The transverse-field Ising model on an 8-site fragment of the face-centred cubic lattice, at Γ = 1

With Pauli matrices on 8 sites, H = C − Γ Σ Xᵢ and C = Σ J ZᵢZⱼ over 12 bonds:
J = −1 on 1–4, 2–5, 3–4, 3–7, 4–5, 4–7, 4–8, 5–6, 5–7, 5–8, 6–8, 7–8
Bound the lowest energy E₀.

Bounds are rounded outwards (lower ones down, upper ones up), and the values g(b) are rounded down before they are summed. Errors come from the printed bounds.

C is least, −12, in 2 configurations, such as all up. So −12 − 8×1 = −20 ≤ E₀ ≤ −12. Give each site half of its bonds' energy, of size at most ½Σ|J|. Xᵢ anticommutes with that, so E₀ ≥ −2×√(1² + 0.5²) − 2×√(1² + 1²) − 2×√(1² + 2²) − 2×√(1² + 2.5²) ≥ −14.922.

No off-diagonal element is positive, so E₀ ≥ min Hψ/ψ over configurations, for any ψ > 0 (Barta). Take ψ = r^(C/2) with r = 0.66. If flipping site i raises C by 2bᵢ, then Hψ/ψ = Σ g(bᵢ) with g(b) = −b/2 − 0.66ᵇ, which is at least −2.626 at b = 5, −2.19 at 4, −1.788 at 3, −1.436 at 2, −1.16 at 1, −1 at 0, −1.016 at −1, −1.296 at −2, −1.979 at −3, −3.271 at −4, −5.486 at −5. The worst configuration at each value of C:
C | configurations | down spins of the worst | Hψ/ψ
−12 | 2 | {} | 2g(5) + 2g(4) + 2g(2) + 2g(1) ≥ −14.824
−10 | 4 | {1} | g(5) + 2g(4) + g(3) + 2g(2) + g(1) + g(−1) ≥ −13.842
−8 | 6 | {3} | g(5) + g(4) + g(3) + 2g(2) + 2g(1) + g(−2) ≥ −13.092
−6 | 8 | {1,3} | g(5) + g(4) + 2g(2) + 2g(1) + g(−1) + g(−2) ≥ −12.32
−4 | 24 | {7} | 2g(3) + 2g(2) + 2g(1) + g(0) + g(−4) ≥ −13.039
−2 | 40 | {4} | g(3) + 3g(2) + g(1) + g(0) + g(−1) + g(−5) ≥ −14.758
0 | 56 | {2,4} | 3g(2) + g(1) + g(0) + 2g(−1) + g(−5) ≥ −13.986
2 | 72 | {3,5} | g(2) + 2g(1) + 2g(0) + g(−1) + g(−2) + g(−5) ≥ −13.554
4 | 38 | {1,3,5} | g(2) + 2g(0) + 3g(−1) + g(−2) + g(−5) ≥ −13.266
6 | 4 | {4,6,7} | g(1) + 2g(−1) + 4g(−2) + g(−3) ≥ −10.355
8 | 2 | {2,4,6,7} | 2g(−1) + 4g(−2) + 2g(−3) ≥ −11.174
So Barta's bound is E₀ ≥ −14.824.

The eigenvector certifies −13.79247 ≤ E₀ ≤ −13.79246. It has mean X ≈ 0.42, and weight ≈ 0.60 on the 2 minima of C. Optimized Barta and Rayleigh bounds, with sizes counted after symmetry, and errors from that upper end relative to the 1.79246 that it gains below −12:
  log ψ ∝ C (1 parameter): −14.813 (57%) and −13.595 (11%)
  a weight per bond (7 parameters, 0.1 s): −14.316 (29%) and −13.626 (9.3%)
  + ZᵢZⱼ at distance 2 (13 parameters): −13.995 (11%) and −13.735 (3.2%)
  + all ZᵢZⱼ (16 parameters): −13.956 (9.1%) and −13.740 (2.9%)
  + any function of each bᵢ (21 parameters, 0.1 s): −13.822 (1.6%) and −13.7890 (0.19%)
Minimizing ⟨H⟩ subject only to ⟨O†O⟩ ≥ 0 needs no enumeration. It gives −13.984 (11%; 52 moments) with O spanned by 1 and single Paulis, −13.984 (11%; 103 moments) with bond ZZ too and −13.8005 (0.45%; 497 moments, 0.3 s) with all bond strings.

The two simple lower bounds at other fields, each retuned:
Γ | anticommutation ≥ | r | Barta ≥ | E₀ ≤
0.25 | −12.24 | 0.49 | −12.41 | −12.12
3 | −27.43 | 0.8362 | −26.60 | −25.40
10 | −81.14 | 0.9497 | −80.76 | −80.32